A wire network of eight cells at flux 3/10 per square

1 1 2 ·
3 4 2 5
6 7 8 ·

Equal digits mark the unit squares of one cell, and thin wires follow the cells' outlines. With f = 3/10 flux quanta per square, bound the lowest eigenvalue λ of (−i d/ds − a)², where a is the vector potential along a wire and junctions are Kirchhoff. In a superconductor, λ sets the Little–Parks shift of Tc.

Bounds are rounded outwards (lower ones down, upper ones up). Percentages come from the printed bounds.

From the picture's lower left corner, the junctions are at A(2, 3), B(0, 2), C(1, 2), D(2, 2), E(3, 2), F(0, 1), G(1, 1), H(2, 1), I(3, 1), J(1, 0), K(2, 0). A ring of length P whose flux is δ from an integer costs at least (2πδ/P)². Share out each wire's kinetic energy among rings:

cells enclosed | wires | P | flux | level | share | share×level ≥
1 | AB AD BC CD | 6 | 3/5 | 4π²/225 | 1/2 | 0.087
2 | AD AE DH EI HI | 6 | 3/5 | 4π²/225 | 1/2 | 0.087
3 | BC BF CG FG | 4 | 3/10 | 9π²/400 | 1/6 | 0.037
5 | EI EI′ | 4 | 3/10 | 9π²/400 | 1/2 | 0.111
6 | FG FJ GJ | 4 | 3/10 | 9π²/400 | 1/6 | 0.037
8 | HI HK IK | 4 | 3/10 | 9π²/400 | 1/6 | 0.037
3, 6 | BC BF CG FJ GJ | 6 | 3/5 | 4π²/225 | 1/3 | 0.058
4, 7 | CD CG DH GJ HK JK | 6 | 3/5 | 4π²/225 | 1/6 | 0.029
6, 7 | FG FJ GH HK JK | 6 | 3/5 | 4π²/225 | 1/6 | 0.029
7, 8 | GH GJ HI IK JK | 6 | 3/5 | 4π²/225 | 1/3 | 0.058
1, 2, 3, 4, 5, 8 | AB AE BF EI′ FG GH HK IK | 14 | 12/5 | 4π²/1225 | 1/2 | 0.016

No wire's shares may exceed 1 in all, and each wire collects share×level from every ring through it. The phase θ is for later.

wire | cells beside it | ℓ | θ = 2πf∫x dy | share used | cost per probability
AB | 1 | 3 | 0 | 1 | 0.087 + 0.016 = 0.103
AD | 1, 2 | 1 | −6π/5 | 1 | 0.087 + 0.087 = 0.174
AE | 2 | 2 | −9π/5 | 1 | 0.087 + 0.016 = 0.103
BC | 1, 3 | 1 | 0 | 1 | 0.087 + 0.037 + 0.058 = 0.182
BF | 3 | 1 | 0 | 1 | 0.037 + 0.058 + 0.016 = 0.111
CD | 1, 4 | 1 | 0 | 2/3 | 0.087 + 0.029 = 0.116
CG | 3, 4 | 1 | −3π/5 | 2/3 | 0.037 + 0.058 + 0.029 = 0.124
DH | 2, 4 | 1 | −6π/5 | 2/3 | 0.087 + 0.029 = 0.116
EI | 2, 5 | 1 | −9π/5 | 1 | 0.087 + 0.111 = 0.198
EI′ | 5 | 3 | −12π/5 | 1 | 0.111 + 0.016 = 0.127
FG | 3, 6 | 1 | 0 | 1 | 0.037 + 0.037 + 0.029 + 0.016 = 0.119
FJ | 6 | 2 | 0 | 2/3 | 0.037 + 0.058 + 0.029 = 0.124
GH | 4, 7 | 1 | 0 | 1 | 0.029 + 0.058 + 0.016 = 0.103
GJ | 6, 7 | 1 | −3π/5 | 1 | 0.037 + 0.058 + 0.029 + 0.058 = 0.182
HI | 2, 8 | 1 | 0 | 1 | 0.087 + 0.037 + 0.058 = 0.182
HK | 7, 8 | 1 | −6π/5 | 1 | 0.037 + 0.029 + 0.029 + 0.016 = 0.111
IK | 8 | 2 | −9π/5 | 1 | 0.037 + 0.058 + 0.016 = 0.111
JK | 7 | 1 | 0 | 2/3 | 0.029 + 0.029 + 0.058 = 0.116

The cheapest wire bounds the whole, so λ ≥ 0.103, set by AB, AE and GH. From above, London's trial state has constant modulus. If its phase winds (1, 1, 0, 0, 0, 0, 1, 0) times around the cells, its loop currents 2πj obey Kirchhoff's equations, with lengths as resistances and winding − flux as the source:

6j₁ − j₂ − j₃ − j₄ = 1 − 3/5
−j₁ + 6j₂ − j₄ − j₅ − j₈ = 1 − 3/5
−j₁ + 4j₃ − j₄ − j₆ = −3/10
−j₁ − j₂ − j₃ + 4j₄ − j₇ = −3/10
−j₂ + 4j₅ = −3/10
−j₃ + 4j₆ − j₇ = −3/10
−j₄ − j₆ + 4j₇ − j₈ = 1 − 3/10
−j₂ − j₇ + 4j₈ = −3/10

Thus j ≈ (0.05720, 0.05695, −0.08314, −0.03062, −0.06076, −0.05916, 0.14652, −0.02413), and Σj×(right side) ≈ 0.2256. Times 4π², over the total length 25, this gives λ ≤ 0.3563. The windings (1, 1, 0, 0, 0, 1, 0, 0) give the next-lowest value, 0.3868.

Solving on each wire gives an exact count. The levels below k² number Σ⌊kℓ/π⌋ plus the negative pivots of the Hermitian matrix with diagonal Σ cot kℓ and off-diagonals −Σexp(iθ)/sin kℓ.

Here every kℓ is below π, so only the pivots count.

k | pivots, A to K | count
0.4886 | 2.66, 3.49, 4.34, 3.04, 1.71, 2.59, 4.37, 4.55, 0.946, 2.66, 0.0081 | 0
0.4887 | 2.66, 3.49, 4.34, 3.04, 1.71, 2.59, 4.37, 4.55, 0.941, 2.65, −0.0086 | 1

The count gives 0.238729 ≤ λ ≤ 0.238828. The rings reach 43% of that upper bound, and London's exceeds it by 49%.

The three methods at this and other fields:

flux f | rings' bound, best shares | λ | London's bound | windings
1/12 | 0.0469 | 0.0817 to 0.0818 | 0.0878 | (0, 0, 0, 0, 0, 0, 0, 0)
1/6 | 0.0913 | 0.180 to 0.181 | 0.240 | (0, 1, 0, 0, 0, 0, 0, 0)
1/4 | 0.123 | 0.236 to 0.237 | 0.323 | (1, 1, 0, 0, 0, 0, 0, 0)
3/10 | 0.106 | 0.238729 to 0.238828 | 0.357 | (1, 1, 0, 0, 0, 0, 1, 0)
1/3 | 0.0772 | 0.235 to 0.236 | 0.358 | (1, 1, 0, 0, 0, 0, 1, 0)
5/12 | 0.0807 | 0.228 to 0.229 | 0.408 | (1, 1, 1, 0, 0, 0, 1, 0)
1/2 | 0.126 | 0.215 to 0.216 | 0.439 | (1, 1, 0, 1, 0, 1, 0, 1)